Testing the harmonic approximation for a quartic potential with a 1/r⁴ core in three dimensions

(a) A particle in three dimensions has H = −∇² + V with V = r⁴/4 + 4/r⁴ (ħ²/2m = 1). E₀ is its lowest energy. Let C be the estimate of E₀ from the harmonic approximation at the minimum of V. Prove or refute the claim E₀ ≥ C.
(b) As in (a), with V = 4r⁴ + 4/r⁴.

Bounds are rounded outwards (lower ones down, upper ones up), and in the proof C is rounded towards E₀. Gaps and percentages come from the rounded numbers as printed.

(a) The ground state has no node, so work among radial states. Here ∇²ψ = ψ″ + 2ψ′/r, with weight r².

V has its least value 2 at r = √2, where its second derivative in r is 16. So C = 2 + √8 = 2 + 2√2 < 4.829.

For real W(r), integrating ‖ψ′ + Wψ‖² by parts gives H = A†A + U, with A = d/dr + W and U = V + div W − W², where div W = W′ + 2W/r (it is enough to treat ψ that vanish near r = 0). As A†A ≥ 0, E₀ ≥ inf U, and a number lies under U if the difference can be written with no negative term. With W = br + a/r, U = r⁴/4 − b²r² + 3b − 2ab + (a − a²)/r² + 4/r⁴, and inf U is largest near a = −2.59 and b = 1.53. For W = 3r/2 − 5/(2r),
  div W = 9/2 − 5/(2r²) and W² = 9r²/4 − 15/2 + 25/(4r²)
  U = r⁴/4 − 9r²/4 + 12 − 35/(4r²) + 4/r⁴
  r⁴(U − 5) = r⁸/4 − 9r⁶/4 + 7r⁴ − 35r²/4 + 4 = (1/4)(r⁴ − 9r²/2 + 15/4)² + (1/16)(r² − 5/2)² + 3/32 ≥ 0
so E₀ ≥ 5. That exceeds C, so the claim is true here.

Upper bound. The mean energy of any trial state is at least E₀. Take ψ = φ = r³ e^(−5r²/6), so that ψ′/φ = 3/r − 5r/3. Averaging over the normalized φ², ⟨rⁿ⁺²⟩/⟨rⁿ⟩ = 3(n + 9)/10, so ⟨1/r⁴⟩ = 20/63, ⟨1/r²⟩ = 10/21, ⟨r²⟩ = 27/10 and ⟨r⁴⟩ = 891/100. Then
  kinetic = ⟨25r²/9 − 10 + 9/r²⟩ = 15/2 − 10 + 30/7 = 25/14
  potential = ⟨r⁴/4 + 4/r⁴⟩ = 891/400 + 80/63 = 88133/25200
and E₀ ≤ 25/14 + 88133/25200 = 19019/3600 < 5.284.

So 5.000 ≤ E₀ ≤ 5.284, a gap of 8.7% of the zero-point energy (3.27). Numerically (uncertified) E₀ ≈ 5.2673. On the same scale the lower bound misses it by 8.2%, and the upper by 0.51%. C ≈ 4.8284 lies below the numerical E₀ by 13% of that scale.

(b) V has its least value 8 at r = 1, where its second derivative in r is 128. So C = 8 + 8 = 16.

With W = br + a/r, U = 4r⁴ − b²r² + 3b − 2ab + (a − a²)/r² + 4/r⁴, and inf U is largest near a = −3.76 and b = 4.23. For W = 17r/4 − 15/(4r),
  div W = 51/4 − 15/(4r²) and W² = 289r²/16 − 255/8 + 225/(16r²)
  U = 4r⁴ − 289r²/16 + 357/8 − 285/(16r²) + 4/r⁴
  r⁴(U − 65/4) = 4r⁸ − 289r⁶/16 + 227r⁴/8 − 285r²/16 + 4 = (r² − 5/3)²[4(r² − 3/5)² + 17r²/240] + 3r⁴/50 + 67r²/540 ≥ 0
so E₀ ≥ 65/4 = 16.25. That exceeds C, so the claim is true here.

Upper bound. Take ψ = φ = r^(13/3) e^(−7r²/3), so that ψ′/φ = 13/(3r) − 14r/3. Averaging over the normalized φ², ⟨rⁿ⁺²⟩/⟨rⁿ⟩ = (3n + 35)/28, so ⟨1/r⁴⟩ = 784/667, ⟨1/r²⟩ = 28/29, ⟨r²⟩ = 5/4 and ⟨r⁴⟩ = 205/112. Then
  kinetic = ⟨196r²/9 − 364/9 + 169/(9r²)⟩ = 245/9 − 364/9 + 4732/261 = 427/87
  potential = ⟨4r⁴ + 4/r⁴⟩ = 205/28 + 3136/667 = 224543/18676
and E₀ ≤ 427/87 + 224543/18676 < 16.932.

So 16.250 ≤ E₀ ≤ 16.932, a gap of 7.7% of the zero-point energy (8.91). Numerically (uncertified) E₀ ≈ 16.9090. On the same scale the lower bound misses it by 7.4%, and the upper by 0.26%. C = 16 lies below the numerical E₀ by 10% of that scale.